Choosing moments to bound the energy of a seven-site cluster with nine bonds in the extended Hubbard model

The seven sites have one orbital each, and the nine bonds are 1–2–…–7, 1–6, 1–7 and 2–7. The Hamiltonian is H = −t Σ hᵢⱼ + U Σ nᵢ↑nᵢ↓ + V Σ (nᵢ − 1)(nⱼ − 1), where hᵢⱼ = Σσ (c†ᵢσ cⱼσ + h.c.) hops along a bond. Here t = 1, U = 8 and V = 3 on the bonds, so energies are in units of t.

E₀ is the lowest energy of this finite lattice model with seven electrons. Which of nine families of constraints raise a lower bound on it most?

Bounds are rounded outwards (lower ones down, upper ones up), and in the table of candidates, shares between 1.5% and 2% are rounded down. Unless stated otherwise, gaps and percentages come from the printed numbers.

The one-electron levels are −2.762, −1.363, −1, 1 (three times) and 2.125, so seven free electrons leave an open shell, with one in the three orbitals at 1, at a total of −9.25. With the interaction, the best determinant found gives E₀ ≤ −2.956, and a Lanczos vector of spin 1/2 over 1225 determinants gives E₀ ≤ −3.666. Their difference, 0.710, serves as the correlation energy.

A ground state chosen with total Sᶻ = ½ makes the matrix ⟨A†B⟩ positive semidefinite for A, B in any list of operators, and has ⟨A†(Σnᵢ − 7)⟩ = ⟨A†(Sᶻ − ½)⟩ = 0, so the least ⟨H⟩ under these conditions is a lower bound. The first list has 1, cᵢσ, nᵢ, nᵢ↑nᵢ↓, cᵢ↑cᵢ↓, the spins Sᵢ and their adjoints. Averaging over the four permutations of the sites that preserve H leaves 133 unknown moments, and the bound is −9.239. No state has the optimal moments found. They make site 4 empty, single and double with probabilities p₀ = 0.000, p₁ = 1.000 and p₂ = 0.000, for which Cauchy–Schwarz limits √(⟨h₃₄⟩² + ⟨h₄₅⟩²) to √(8p₁)(√p₀ + √p₂) = 0.00, yet they have √(1.317² + 1.317²) = 1.86.

At site 1 the equations of motion are
  [c₁↑, H] = −c₂↑ − c₆↑ − c₇↑ + 8n₁↓c₁↑ + φc₁↑,
  [n₁↓c₁↑, H] = 8n₁↓c₁↑ + φn₁↓c₁↑ − (n₁↓c₂↑ − S⁻₁c₂↓ + c†₂↓c₁↑c₁↓) − (n₁↓c₆↑ − S⁻₁c₆↓ + c†₆↓c₁↑c₁↓) − (n₁↓c₇↑ − S⁻₁c₇↓ + c†₇↓c₁↑c₁↓),
where φ = 3(n₂ − 1) + 3(n₆ − 1) + 3(n₇ − 1) is the potential of the other sites.
They suggest some of these nine candidates, each taken together with adjoints, spin-rotated images and i ↔ j:
- Hubbard operators: nᵢ↓cᵢ↑ on the 7 sites
- spin-flip hops: c†ᵢ↑cⱼ↓ on the 9 bonds
- singlet pairs: cᵢ↑cⱼ↓ − cᵢ↓cⱼ↑ on the 9 bonds
- spin-dressed electrons: Sᶻᵢcⱼ↑ + S⁻ᵢcⱼ↓ on the 9 bonds
- pair-dressed holes: c†ⱼ↓cᵢ↑cᵢ↓ on the 9 bonds
- spin-3/2 operators: S⁺ᵢcⱼ↓ on the 9 bonds
- spin twists: Sᵢ×Sⱼ on the 9 bonds
- distant spin dressings: Sᶻᵢcₖ↑ + S⁻ᵢcₖ↓ on the 8 pairs i, k two bonds apart
- three-site density matrices: ρ ⪰ 0 on the 11 connected triples

Each round tries every candidate left. The table gives the share of the remaining gap that it closes, and the best is kept. A row ends when its family is kept. We stop after six rounds. Figures for sets whose bounds aren't printed use unrounded values.

candidate | round 1 | round 2 | round 3 | round 4 | round 5 | round 6
Hubbard operators | 42% | 29%
spin-flip hops | 6% | 10% | 1.8% | 0.2% | 0.2% | 0.2%
singlet pairs | 23% | 14% | 1.5% | 0.2% | 0% | 0%
spin-dressed electrons | 0% | 26% | 21%
pair-dressed holes | 22% | 7% | 4% | 5%
spin-3/2 operators | 0% | 9% | 6% | 4% | 4% | 3%
spin twists | 0% | 6% | 2% | 0.2% | 0.3% | <0.1%
distant spin dressings | 0% | 4% | 5% | 4% | 4%
three-site density matrices | 69%

round | added | moments | largest block | seconds for the kept set | E₀ ≥ | gap/correlation energy
1 | three-site density matrices | 793 | 11 | 1.1 | −5.409 | 245%
2 | Hubbard operators | 805 | 11 | 1.1 | −4.904 | 174%
3 | spin-dressed electrons | 913 | 15 | 1.2 | −4.646 | 138%
4 | pair-dressed holes | 1115 | 22 | 1.3 | −4.597 | 131%
5 | distant spin dressings | 1483 | 28 | 2.0 | −4.560 | 126%
6 | spin-3/2 operators | 1888 | 35 | 4.9 | −4.534 | 122%

The spin-dressed electrons work together with the three-site density matrices: they raise the bound by under 0.001 in round 1, but by 0.455 in round 2. Once the three-site density matrices are in, the gain from Hubbard operators falls from 2.363 to 0.505. Leaving one family out of the final set multiplies its gap by 3.1 (three-site density matrices), 1.37 (Hubbard operators), 1.26 (spin-dressed electrons), 1.05 (pair-dressed holes), 1.03 (distant spin dressings) and 1.03 (spin-3/2 operators).

Here are some uncertified moments of the optima found, beside the symmetry-averaged trial state's.

moment | round 1 | round 2 | round 6 | trial state
⟨n₁⟩ | 0.995 | 0.999 | 1.007 | 1.040
⟨n₂⟩ | 1.001 | 0.996 | 0.987 | 0.955
⟨n₃⟩ | 1.004 | 1.009 | 1.011 | 1.013
⟨n₄⟩ | 1.000 | 0.993 | 0.990 | 0.984
⟨n₁↑n₁↓⟩ | 0.079 | 0.094 | 0.102 | 0.087
⟨n₂↑n₂↓⟩ | 0.099 | 0.124 | 0.127 | 0.079
⟨n₃↑n₃↓⟩ | 0.100 | 0.126 | 0.132 | 0.092
⟨n₄↑n₄↓⟩ | 0.080 | 0.093 | 0.104 | 0.080
⟨h₁₂⟩ | 0.845 | 0.748 | 0.694 | 0.712
⟨h₁₇⟩ | 0.466 | 0.446 | 0.488 | 0.080
⟨h₂₃⟩ | 1.166 | 1.206 | 1.140 | 0.870
⟨h₃₄⟩ | 0.914 | 0.982 | 0.953 | 0.936
⟨S₁·S₂⟩ | −0.271 | −0.215 | −0.173 | −0.267
⟨S₁·S₇⟩ | −0.013 | −0.022 | −0.023 | 0.186
⟨S₂·S₃⟩ | −0.418 | −0.362 | −0.333 | −0.324
⟨S₃·S₄⟩ | −0.310 | −0.330 | −0.295 | −0.370

With the multipliers checked in interval arithmetic, the families kept give −4.534 ≤ E₀ ≤ −3.666. For other values of V, here is the bracket with the first list and Hubbard operators, and the share of it that one more family closes.

V | 0 | 1 | 2 | 4 | 8
E₀ ≤ | −2.499 | −2.790 | −3.158 | −4.766 | −25.964
E₀ ≥ | −3.460 | −4.174 | −5.209 | −9.802 | −28.243
spin-flip hops | 0% | 0.1% | 0.2% | 3% | 6%
singlet pairs | 2% | 2% | 1% | 0% | 0.5%
spin-dressed electrons | 68% | 47% | 28% | 3% | 5%
pair-dressed holes | 8% | 7% | 6% | 4% | 11%
spin-3/2 operators | 2% | 2% | 2% | 0.3% | 1%
spin twists | 0% | 0% | 0% | 0% | 0%
distant spin dressings | 9% | 7% | 4% | 0.4% | 1%
three-site density matrices | 39% | 49% | 57% | 64% | 92%